Levels of the one-dimensional well e^(−x⁴), from integrals of the potential

On the whole line, H = −d²/dx² − g v(x), with v = e^(−x⁴). Write its levels as −κ², with κ₁ > κ₂ > …. Bound κ₁ for g = 0.4, 1.2, 2.8, 5, 10 and 25, using only integrals of v and its derivatives. Relative errors are in brackets.

Bounds are rounded outwards (lower ones down, upper ones up). Percentages come from the printed numbers.

The Faddeev–Zakharov trace identities say that Σκ = I₁ + m₀, Σκ³ = I₃ − 3m₂, Σκ⁵ = I₅ + 5m₄ and Σκ⁷ = I₇ − 7m₆. The I are the Korteweg–de Vries integrals below, and mₙ = −∫₀^∞ kⁿ ln|t(k)| dk/π, where t is the transmission amplitude. Since |t| ≤ 1, the mₙ are moments of a positive measure, and dropping them gives bounds that alternate in direction.

Here v′ = −4x³e^(−x⁴) and v″ = 4x²(4x⁴ − 3)e^(−x⁴). Over the whole line, and enclosed in interval arithmetic,
∫v ≈ 1.812805
∫v² ≈ 1.5243812
∫v³ ≈ 1.3774339
∫v⁴ ≈ 1.281847
∫v′² ≈ 2.185911
∫vv′² ≈ 1.0751594
∫v″² ≈ 16.00600

I₁ = (1/4)∫gv ≈ 0.4532012g
I₃ = (3/16)∫g²v² ≈ 0.2858215g²
I₅ = (5/32)∫(g³v³ − g²v′²/2) ≈ 0.2152240g³ − 0.1707743g²
I₇ = (35/256)∫(g⁴v⁴ − 2g³vv′² + g²v″²/5) ≈ 0.1752525g⁴ − 0.2939889g³ + 0.4376641g²

For g ≤ 2.8 there is exactly one level: I₁ > 0 requires one, a wall at x = 0 removes at most one, and a validated node count finds none on either side of it. So κ₁ lies above I₁ and I₅^(1/5) (if I₅ > 0), and below I₃^(1/3) and I₇^(1/7). Cauchy–Schwarz does better: m₂² ≤ m₀m₄ raises the lower bound, and m₄² ≤ m₂m₆ lowers the upper one. Errors are measured from the middle of the node count's interval.
- g = 0.4: the four integrals are about 0.181280, 0.0457314, −0.0135496 and 0.0556974. So κ₁ is above 0.181 (40%), and below 0.358 (19%) and 0.662 (120%). Cauchy–Schwarz leaves 0.226 (25%) to 0.344 (14%), and node counting gives 0.3004 < κ₁ < 0.3005.
- g = 1.2: the four integrals are about 0.543841, 0.411583, 0.125992 and 0.485627. So κ₁ is above 0.543 (25%) and 0.660 (8.2%), and below 0.744 (3.4%) and 0.902 (25%). Cauchy–Schwarz leaves 0.688 (4.3%) to 0.734 (2.1%), and node counting gives 0.7192 < κ₁ < 0.7193.
- g = 2.8: the four integrals are about 1.26896, 2.24084, 3.38573 and 7.74964. So κ₁ is above 1.268 (2.2%) and 1.276 (1.6%), and below 1.309 (0.95%) and 1.340 (3.3%). Cauchy–Schwarz leaves 1.2909 (0.44%) to 1.2985 (0.14%), and node counting gives 1.29666 < κ₁ < 1.29667.

With any number of levels, κ₁³ ≤ I₃, κ₁⁷ ≤ I₇ and κ₁² ≥ I₅/I₃. If κ₁³ has to exceed I₃/2, then κ₁⁵ + (I₃ − κ₁³)^(5/3) ≥ I₅ is stronger.
- g = 5: the four integrals are about 2.26601, 7.14554, 22.6336 and 83.7258. So κ₁ is below 1.927 (2.9%) and 1.8824 (0.52%), and above 1.779 (5.0%) and 1.855 (0.94%). As I₁ exceeds the best upper bound, there are at least two levels. Node counting gives 1.87263 < κ₁ < 1.87264, and numerically κ ≈ 1.873 and 0.7006, whose cubes make up 97% of I₃.
- g = 10: the four integrals are about 4.53201, 28.5822, 198.147 and 1502.30. So κ₁ is below 3.06 (8.4%) and 2.844 (0.73%), and above 2.63 (6.8%) and 2.8151 (0.29%). As I₁ exceeds the best upper bound, there are at least two levels. Node counting gives 2.82333 < κ₁ < 2.82334, and numerically κ ≈ 2.823 and 1.814, whose cubes make up 99.6% of I₃.
- g = 25: the four integrals are about 11.3300, 178.638, 3256.14 and 64138.0. So κ₁ is below 5.64 (20%) and 4.87 (3.6%), and above 4.26 (9.4%). As I₁ exceeds twice the best upper bound, there are at least three levels. Node counting gives 4.699 < κ₁ < 4.700, and numerically κ ≈ 4.700, 3.860, 2.557 and 0.4979, whose cubes make up 99.7% of I₃.